Classical Heisenberg spins on the Cairo pentagonal lattice, with J₁, J₂, J₃ and J₄

The infinite Cairo pentagonal lattice has sites (0,0), (4,4) of type A and (1,−3), (−3,−1), (3,1), (−1,3) of type B, repeated with periods (8,0) and (0,8), with metric R² = x² + y². Each site has a classical unit vector S in three dimensions, and H = Σ J Sᵢ·Sⱼ, counting each pair once, with couplings labelled by symmetry class.

class | R² | example | pairs per site
1 | 8 | (5,−1) to (3,1), B–B | 1/3
2 | 10 | (0,0) to (3,1), A–B | 4/3
3 | 20 | (3,1) to (−1,3), B–B | 4/3
4 | 26 | (0,0) to (1,5), A–B | 4/3

Bound the ground-state energy per site, E₀, for (J₁, J₂, J₃, J₄) = (4, 2, −1, −1), (−6, 2, 1, −1), (8, −4, −4, 1) and (10, 6, 1, 3).

Decimal bounds are rounded outwards (lower ones down, upper ones up). Gaps come from the printed bounds.

The Luttinger–Tisza method relaxes |S| = 1 on every site to ⟨|S|²⟩ = 1 on average. The energy is then a quadratic form in Fourier modes, so E₀ ≥ min λ(k), where λ is the lowest eigenvalue of Λ = ½ Σ J e^(ik·r), summed over the separations r from one sublattice to another. Here k·r = ux + vy, and the sublattices are those of (0,0), (4,4), (3,1), (1,−3), (−1,3) and (−3,−1). The nonzero upper entries are
Λ₁₃ = (1/2)J₂ e^(i(3u+v)) + (1/2)J₄ e^(i(−5u+v))
Λ₁₄ = (1/2)J₂ e^(i(u−3v)) + (1/2)J₄ e^(i(u+5v))
Λ₁₅ = (1/2)J₂ e^(i(−u+3v)) + (1/2)J₄ e^(i(−u−5v))
Λ₁₆ = (1/2)J₂ e^(i(−3u−v)) + (1/2)J₄ e^(i(5u−v))
Λ₂₃ = (1/2)J₂ e^(i(−u−3v)) + (1/2)J₄ e^(i(−u+5v))
Λ₂₄ = (1/2)J₂ e^(i(−3u+v)) + (1/2)J₄ e^(i(5u+v))
Λ₂₅ = (1/2)J₂ e^(i(3u−v)) + (1/2)J₄ e^(i(−5u−v))
Λ₂₆ = (1/2)J₂ e^(i(u+3v)) + (1/2)J₄ e^(i(u−5v))
Λ₃₄ = Λ₅₆ = (1/2)J₃(e^(i(−2u+4v)) + e^(i(−2u−4v)))
Λ₃₅ = Λ₄₆ = (1/2)J₃(e^(i(4u+2v)) + e^(i(−4u+2v)))
Λ₃₆ = (1/2)J₁ e^(i(2u−2v))
Λ₄₅ = (1/2)J₁ e^(i(−2u−2v))

Symmetric points of the zone, with some exact eigenvalues, are:
k₁ = (0°, 0°): (J₁ − 4J₃)/2, −J₁/2 (×2), 0, and two more
k₂ = (22.5°, 0°)
k₃ = (22.5°, 22.5°): J₁/2 (×2), and four more

For (4, 2, −1, −1), in terms of each class's mean C = ⟨Sᵢ·Sⱼ⟩, the energy per site is E = (4/3)C₁ + (8/3)C₂ − (4/3)C₃ − (4/3)C₄ ≥ −20/3. A squared sum of the spins a, b, c, … of a cluster is never negative, and averaging it over the cluster's symmetry images constrains these means. Brackets give the classes of its pairs. Elaborate squares can do better than simple ones, but are listed only where they match the best bound from λ.
On the right triangle a (0,0), b (3,1), c (−1,3) [ab, ac in class 2; bc in 3], ⟨|2a + b + c|²⟩ = 6 + 8C₂ + 2C₃, so L₁ = 3 + 4C₂ + C₃ ≥ 0.
On the 4-site cluster a (0,0), b (3,1), c (−1,3), d (1,5) [cd in 1; ab, ac in 2; bc, bd in 3; ad in 4], L₂ = ⟨|c + 2d − a − b|²⟩ = 7 + 4C₁ − 6C₃ − 4C₄ ≥ 0. So E + 13/3 = (2/3)L₁ + (1/3)L₂ ≥ 0.
In floating point, λ = −2, −3.6119, −4.1623 at the symmetric points. The least found is −4.1623, at k₃. A grid of N steps along each reciprocal period misses at most B(2π/N)²/8, where B sums bounds on Λ's second derivatives in those phases. With B = 51/32, the grids N = 8, 64, 8192 (refined only where needed, in interval arithmetic) each have the least λ = −4.162278, and so prove E₀ ≥ −4.29, −4.1642, −4.1623, in 0.5 s.
Lyons and Kaplan fix ⟨|S|²⟩ on each type of site, so a shift of Λ’s diagonal that sums to zero costs unit spins nothing. Adding 2/25 on A and −1/25 on B lifts the least λ to −4.1618, at k₃. With B = 51/32, the grid N = 8192 has the least λ = −4.16176, and so proves E₀ ≥ −4.1618.
Coplanar spins at azimuth k·r + φ on the site at r (one φ for each sublattice), with k = (22.5°, 22.5°), φ = (0°, −90°, 135°, 180°, 90°, −45°), all at polar angle 90° (as whenever none is given), have C = (−1, −0.7071, 0, 0.7071) and E ≤ −4.1617. So −4.1618 ≤ E₀ ≤ −4.1617. Relative to the size of the upper bound, the gaps were 60% (bonds), 4.1% (squares), 0.014% (Luttinger–Tisza) and 0.0024% (Lyons–Kaplan, all from the grid and rounding).

For (−6, 2, 1, −1), E = −2C₁ + (8/3)C₂ + (4/3)C₃ − (4/3)C₄ ≥ −22/3.
On the sites of L₂, L₃ = ⟨|a + b + 2c − d|²⟩ = 7 − 4C₁ + 6C₂ + 2C₃ − 2C₄ ≥ 0.
On a (5,−1), b (0,0), c (3,1), d (−1,3), e (1,5) [ac, de in 1; bc, bd in 2; cd, ce in 3; ab, be in 4; ad, ae in a further class 7, with R² = 52], L₄ = ⟨|b + c + d − a − e|²⟩ = 5 − 4C₁ + 4C₂ − 4C₄ ≥ 0. So E + 23/6 = (1/3)L₃ + (1/6)L₄ + (2/3)(1 + C₃) ≥ 0.
Here λ = −5, −3.2146, −3 at the symmetric points. The least found is −5, at k₁. That is weaker than the bound so far. The eigenvector at (0°, 0°) would need |S|² = (0, 0, 3/2, 3/2, 3/2, 3/2) on the sublattices.
Adding −31/12 on A and 31/24 on B lifts the least λ to −3.7083, at k₁ and k₃. With B = 55/32, the grid N = 8192 has the least λ = −3.7083, and so proves E₀ ≥ −3.7084.
Coplanar spins with k = (0°, 0°), φ = (0°, 0°, 104.5°, −104.5°, −104.5°, 104.5°) have C = (1, −0.2503800, −0.8746197, −0.2503800) and E ≤ −3.4999. Noncoplanar spins with k = (22.5°, −22.5°), φ = (0°, −90°, 90°, 135°, −45°, 180°) and polar angles (90°, 90°, 164.6°, 15.4°, 15.4°, 164.6°) have C = (0.85896, −0.18778, −0.92948, 0.18778) and E ≤ −3.7083. So −3.7084 ≤ E₀ ≤ −3.7083. The gaps were 98% (bonds), 3.4% (squares) and 0.0027% (Lyons–Kaplan, all from the grid and rounding).

For (8, −4, −4, 1), E = (8/3)C₁ − (16/3)C₂ − (16/3)C₃ + (4/3)C₄ ≥ −44/3.
On (5,−1), (0,0), (3,1) [ac in 1; bc in 2; ab in 4], ⟨|a − b + 2c|²⟩ = 6 + 4C₁ − 4C₂ − 2C₄, so L₅ = 3 + 2C₁ − 2C₂ − C₄ ≥ 0.
On the sites of L₁, ⟨|2a − b − c|²⟩ = 6 − 8C₂ + 2C₃, so L₆ = 3 − 4C₂ + C₃ ≥ 0.
On (3,1), (−1,3), (1,5) [bc in 1; ab, ac in 3], L₇ = ⟨|b + c − a|²⟩ = 3 + 2C₁ − 4C₃ ≥ 0.
On (0,0), (3,1), (1,5) [ab in 2; bc in 3; ac in 4], L₈ = ⟨|a − b + c|²⟩ = 3 − 2C₂ − 2C₃ + 2C₄ ≥ 0. So E + 80/9 = (4/27)L₅ + (8/9)L₆ + (32/27)L₇ + (20/27)L₈ ≥ 0.
Here λ = −6.6904, −7.7974, −7.3852 at the symmetric points. The least found is −8.3193, at k = (11.2°, 11.2°). With B = 129/32, the grids N = 8, 64, 8192 have the least λ = −8.3192, −8.3192, −8.31925, and so prove E₀ ≥ −8.64, −8.3241, −8.3193, in 0.2 s. The eigenvector there would need |S|² = (0.68, 0.68, 0.47, 1.85, 1.85, 0.47) on the sublattices.
Adding −40/23 on A and 20/23 on B lifts the least λ to −8.1719, at k = (11.7°, 11.7°). With B = 129/32, the grid N = 8192 has the least λ = −8.1719, and so proves E₀ ≥ −8.1720, in 0.2 s. The eigenvector there would need |S|² = (1.00, 1.00, 0.40, 1.60, 1.60, 0.40) on the sublattices.
Coplanar spins with k = (15.6°, 0°), φ = (0°, 0°, −40.8°, 40.8°, −40.8°, 40.8°) have C = (−0.38752, 0.77396, 0.55036, 0.03582) and E ≤ −8.0486. So −8.1720 ≤ E₀ ≤ −8.0486. The gaps were 82% (bonds), 10% (squares), 3.4% (Luttinger–Tisza) and 1.5% (Lyons–Kaplan).

For (10, 6, 1, 3), E = (10/3)C₁ + 8C₂ + (4/3)C₃ + 4C₄ ≥ −50/3.
On the sites of L₅, L₉ = ⟨|a + b + c|²⟩ = 3 + 2C₁ + 2C₂ + 2C₄ ≥ 0.
On the sites of L₅, ⟨|a + 2b + c|²⟩ = 6 + 2C₁ + 4C₂ + 4C₄, so L₁₀ = 3 + C₁ + 2C₂ + 2C₄ ≥ 0.
On the sites of L₂, L₁₁ = ⟨|2a + b + c + d|²⟩ = 7 + 2C₁ + 8C₂ + 4C₃ + 4C₄ ≥ 0. So E + 79/9 = (8/9)L₁ + (4/3)L₉ + (4/9)L₁₀ + (1/9)L₁₁ ≥ 0.
Here λ = −9.7004, −6.0781, −6.4051 at the symmetric points. The least found is −9.7004, at k₁. That is weaker than the bound so far. The eigenvector at (0°, 0°) would need |S|² = (1.90, 1.90, 0.55, 0.55, 0.55, 0.55) on the sublattices.
Adding 47/10 on A and −47/20 on B lifts the least λ to −8.0556, at k₃. With B = 69/16, the grid N = 8192 has the least λ = −8.05557, and so proves E₀ ≥ −8.0556, in 0.1 s.
Coplanar spins with k = (0°, −87.2°), φ = (0°, 0°, −48.9°, −48.9°, 48.9°, 48.9°) have C = (0.03839, −0.78103, 0.60635, −0.64635) and E ≤ −7.8972. Noncoplanar spins with k = (22.5°, 22.5°), φ = (0°, −90°, 135°, 180°, 90°, −45°) and polar angles (14°, 14°, 133.4°, 133.4°, 133.4°, 133.4°) have C = (−0.05582, −0.79097, 0.47209, −0.54239) and E ≤ −8.0539. So −8.0556 ≤ E₀ ≤ −8.0539. The gaps were 107% (bonds), 9.0% (squares) and 0.021% (Lyons–Kaplan).